Temple and Schur bounds for Cu₅ as a square pyramid

All 5 sites are Cu²⁺ (s = 1/2). H = Σ J Sᵢ·Sⱼ over 8 bonds (model values, cm⁻¹):
J = 30 on 1–4, 3–4
J = 20 on 2–3
J = −20 on 1–5, 2–5, 3–5
J = −15 on 4–5
J = 11 on 1–2
Bound E(S), the lowest energy of total spin S, and find the ground state's spin.

Bounds are rounded outwards (lower ones down, upper ones up), and the squared elements w and the terms of Schur's sum are rounded up. Errors and differences come from the printed numbers.

With S(…) summing spins, H is H₀ = 30 S(1,3)·S₄ + 11 S(1,3,4)·S₂ − 20 S(1,2,3,4)·S₅ plus V = 9 S₂·S₃ − 11 S₂·S₄ + 5 S₄·S₅. If S(1,3), S(1,3,4) and S(1,2,3,4) have spins a, b and c, H₀ has Kambe's levels ε = −15 a(a+1) + 9.5 b(b+1) + 15.5 c(c+1) − 10 S(S+1) − 7.875. Piece by piece,
  9 S₂·S₃ ≥ −9×(1/2)×(1/2 + 1) = −6.75
  −11 S₂·S₄ ≥ −11×(1/2)×(1/2) = −2.75
  5 S₄·S₅ ≥ −5×(1/2)×(1/2 + 1) = −3.75
So V ≥ −6.75 − 2.75 − 3.75 = −13.25.

By Weyl, a sector's nth level is at least its nth ε − 13.25; ρ is this bound for n = 2. Its first Kambe state has ⟨H⟩ = η ≥ E, where each bond of V adds J × projection factors × the dot product of the groups it joins. V's squared elements w to other states follow from 6j symbols, and only nonzero ones are listed. Temple gives E ≥ η − Σw/(ρ − η) if η < ρ. The Schur complement gives E ≥ L if L < ρ and Σ w/(ε − 13.25 − L) ≤ η − L.

S = 1/2, 5 multiplets: (a, b, c) = (1, 1/2, 0) at ε = −38.25, (0, 1/2, 0) at −8.25, (1, 1/2, 1) at −7.25, (1, 3/2, 1) at 21.25, …
  η = −38.25 + 9×(2/3)×(−3/4) − 11×(−1/3)×(−3/4) + 0 = −45.5, and ρ = −21.5.
  To (0, 1/2, 0) at −8.25: w = 9²×3/16 < 15.19
  To (1, 1/2, 1) at −7.25: w = 5²×1/48 < 0.5209
  To (1, 3/2, 1) at 21.25: w = 5²×1/6 < 4.167
  Temple: E ≥ −45.5 − 19.8779/24 ≥ −46.329.
  Schur: L = −46.212 works, as 15.19/24.712 + 0.5209/25.712 + 4.167/54.212 ≤ 0.6147 + 0.0203 + 0.0769 = 0.7119 ≤ 0.712.

S = 3/2, 4 multiplets: (a, b, c) = (1, 1/2, 1) at ε = −37.25, (1, 3/2, 1) at −8.75, (0, 1/2, 1) at −7.25, (1, 3/2, 2) at 53.25.
  η = −37.25 + 9×(2/3)×(1/4) − 11×(−1/3)×(1/4) + 5×(−1/6)×(1/2) = −35.25, and ρ = −22.
  To (1, 3/2, 1) at −8.75: w = (2×9 + 4×11 − 5)²×1/72 = 45.125
  To (0, 1/2, 1) at −7.25: w = 9²×1/48 = 1.6875
  To (1, 3/2, 2) at 53.25: w = 5²×5/24 < 5.209
  Temple: E ≥ −35.25 − 52.0215/13.25 ≥ −39.177.
  Schur: L = −38.198 works, as 45.125/16.198 + 1.6875/17.698 + 5.209/78.198 ≤ 2.7859 + 0.0954 + 0.0667 = 2.948 ≤ 2.948.

Diagonalization certifies −45.91953 ≤ E(1/2) ≤ −45.91952. Errors from that upper end, relative to η − E ≈ −45.5 + 45.91952 = 0.41952, with Schur and Ritz keeping the lowest Kambe states exactly:
  Weyl: ≥ −51.5 (1330%)
  Temple: ≥ −46.329 (97.6%)
  1 state: ≥ −46.212 (70%), ≤ −45.5 (100%)
  2 states: ≥ −45.9291 (2.3%), ≤ −45.831 (21%)
  3 states: ≥ −45.936 (3.9%), ≤ −45.843 (18%)
  4 states: ≥ −45.91979 (0.064%), ≤ −45.9177 (0.43%)
Schur's bound holds at every size, but need not rise with it.
Second-order perturbation theory, −45.5 − 15.19/30 − 0.5209/31 − 4.167/59.5 ≈ −46.093, is too low by 41% of η − E.

For other spins Weyl gives E(5/2) ≥ −10 from (1, 3/2, 2). So S = 1/2 is lowest, by between −38.198 + 45.91952 = 7.72152 and −35.25 + 45.91953 = 10.66953 cm⁻¹.